The best order of 8 unequal line charges in a linear harmonic trap

8 classical particles move on the x axis: 4 of kind A (charge q = 2, trap energy 0.5x²) and 4 of kind B (charge q = 9, trap energy 0.5x²). A pair at distance r adds −qq′ ln r. Find the order in the ground state, and enclose its energy E₀.

Bounds, including the cost of other orders, are rounded outwards (lower ones down, upper ones up), and the closest rival's energy down and its slack up. Percentages come from the printed bounds.

Clusters first. Write each trap energy as kx²/2. The k total 8, so Lagrange's identity bounds the trap energy below by Σ_pairs kk′r²/16, and each pair can be minimized alone.
pair | number | energy | best r | minimum
AA | 6 | (1/16)r² − 4 ln r | 5.657 | −4.9315
AB | 16 | (1/16)r² − 18 ln r | 12 | −35.7283
BB | 6 | (1/16)r² − 81 ln r | 25.456 | −221.6926
So E₀ ≥ −1931.40. The sum of a triple's three such pair energies has the minimum (certified as below) AAA −13.408 (×4), AAB −75.002 (×24), BAB −293.061 (×24), BBB −637.005 (×4). Each pair lies in 6 triples, and dividing the total by 6 gives E₀ ≥ −1905.87. The 70 clusters of 4, divided by 15, give −1867.29. The 56 clusters of 5, divided by 20, give −1827.90.

In a fixed order each pair energy is convex in x′ − x, so it lies above its tangent at trial positions, a constant force qq′/r. The particles then decouple. With G the net force on one from the others, minimizing kx²/2 − Gx gives E ≥ E_trial − Σ (kx − G)²/(2k) for that whole order. Take BBAAAABB at −17.9, −8.4, −2.6, −0.8, 0.8, 2.6, 8.4, 17.9. For each later particle, a row gives the distance, the pair energy and the force on that particle.
B₁ | 9.5, −182.355, 8.526 | 15.3, −49.101, 1.176 | 17.1, −51.103, 1.053 | 18.7, −52.713, 0.963 | 20.5, −54.368, 0.878 | 26.3, −264.835, 3.08 | 35.8, −289.814, 2.263
B₂ | 5.8, −31.641, 3.103 | 7.6, −36.507, 2.368 | 9.2, −39.946, 1.957 | 11, −43.162, 1.636 | 16.8, −228.532, 4.821 | 26.3, −264.835, 3.08
A₃ | 1.8, −2.351, 2.222 | 3.4, −4.895, 1.176 | 5.2, −6.595, 0.769 | 11, −43.162, 1.636 | 20.5, −54.368, 0.878
A₄ | 1.6, −1.88, 2.5 | 3.4, −4.895, 1.176 | 9.2, −39.946, 1.957 | 18.7, −52.713, 0.963
A₅ | 1.8, −2.351, 2.222 | 7.6, −36.507, 2.368 | 17.1, −51.103, 1.053
A₆ | 5.8, −31.641, 3.103 | 15.3, −49.101, 1.176
B₇ | 9.5, −182.355, 8.526
particle | G | kx | slack
B₁ | −17.939 | −17.9 | 0.000761
B₂ | −8.439 | −8.4 | 0.000761
A₃ | −2.402 | −2.6 | 0.0196
A₄ | −0.953 | −0.8 | 0.0117
A₅ | 0.953 | 0.8 | 0.0117
A₆ | 2.402 | 2.6 | 0.0196
B₇ | 8.439 | 8.4 | 0.000761
B₈ | 17.939 | 17.9 | 0.000761
The rows' pair energies sum to −944.289 − 644.623 − 111.371 − 99.434 − 89.961 − 80.742 − 182.355, and the trap adds 398.370. The minimum for BBAAAABB is therefore in [−1754.471, −1754.405].

trial for BBAAAABB | lower | upper | gap/(Σ_pairs qq′)
equal spacing 5.1 from −17.85, matched to the equilibrium | −2032 | −1628 | 51%
equilibrium rounded to 0.1 | −1754.471 | −1754.405 | 0.0083%
equilibrium rounded to 0.01 | −1754.41916 | −1754.41860 | 7.0×10⁻⁵%
equilibrium rounded to 0.001 | −1754.4187020 | −1754.4186928 | 1.2×10⁻⁶%
Here Σ_pairs qq′ = 798. Measured from the final upper bound, the cluster bounds leave 22%, 19%, 14% and 9.2%.

The closest rival, BABAAABB, taken at −17.1, −7.8, −5.1, −0.7, 1, 2.8, 8.7, 18.2, has the unbalanced forces −0.016, −0.11, −0.15, 0.089, 0.146, −0.094, 0.177, −0.043, so it can't go below its energy less its slack, −1723.131 − 0.054 = −1723.185. Certifying all 38 orders (up to reflection) at their equilibria, in interval arithmetic, took 0.1 s. The table has the lowest 14 and the highest two.
rank | order | spacings | E, at least
1 | BBAAAABB | 9.51, 5.86, 1.74, 1.63, 1.74, 5.86, 9.51 | −1754.4186944
2 | BABAAABB | 9.27, 2.71, 4.46, 1.71, 1.76, 5.96, 9.45 | −1723.15
3 | BAABAABB | 9.51, 1.69, 2.84, 3.83, 1.81, 6.04, 9.38 | −1706.43
4 | BAAAABBB | 9.62, 1.75, 1.57, 1.57, 3.69, 7.75, 9.13 | −1703.02
5 | BAAABABB | 9.61, 1.73, 1.57, 3.14, 3.57, 6.13, 9.28 | −1699.95
6 | BABAABAB | 9.27, 2.65, 4.57, 1.80, 4.57, 2.65, 9.27 | −1690.21
7 | BAABABAB | 9.54, 1.67, 2.77, 4.02, 4.71, 2.59, 9.25 | −1671.89
8 | BAAABBAB | 9.64, 1.71, 1.55, 3.07, 6.78, 2.51, 9.21 | −1663.53
9 | BAABBAAB | 9.54, 1.64, 2.70, 6.55, 2.70, 1.64, 9.54 | −1651.82
10 | ABBAAABB | 1.83, 7.12, 4.51, 1.71, 1.76, 6.03, 9.42 | −1646.67
11 | ABABAABB | 1.91, 6.09, 3.06, 3.80, 1.80, 6.11, 9.35 | −1631.07
12 | ABAAABBB | 2.00, 6.15, 1.71, 1.63, 3.81, 7.75, 9.09 | −1630.47
13 | ABAABABB | 1.96, 6.14, 1.72, 3.28, 3.53, 6.20, 9.25 | −1625.93
14 | ABBAABAB | 1.80, 7.06, 4.63, 1.80, 4.62, 2.61, 9.29 | −1612.51
37 | AAABBBBA | 1.52, 1.29, 2.08, 6.25, 6.96, 6.74, 1.69 | −1430.37
38 | AABBBBAA | 1.34, 1.84, 6.23, 6.77, 6.23, 1.84, 1.34 | −1399.24
The first equilibrium's energy is at most −1754.4186943. So −1754.4186944 ≤ E₀ ≤ −1754.4186943, and the ground state is BBAAAABB. Any inequivalent order costs at least 31 more, about 3.9% of Σ_pairs qq′.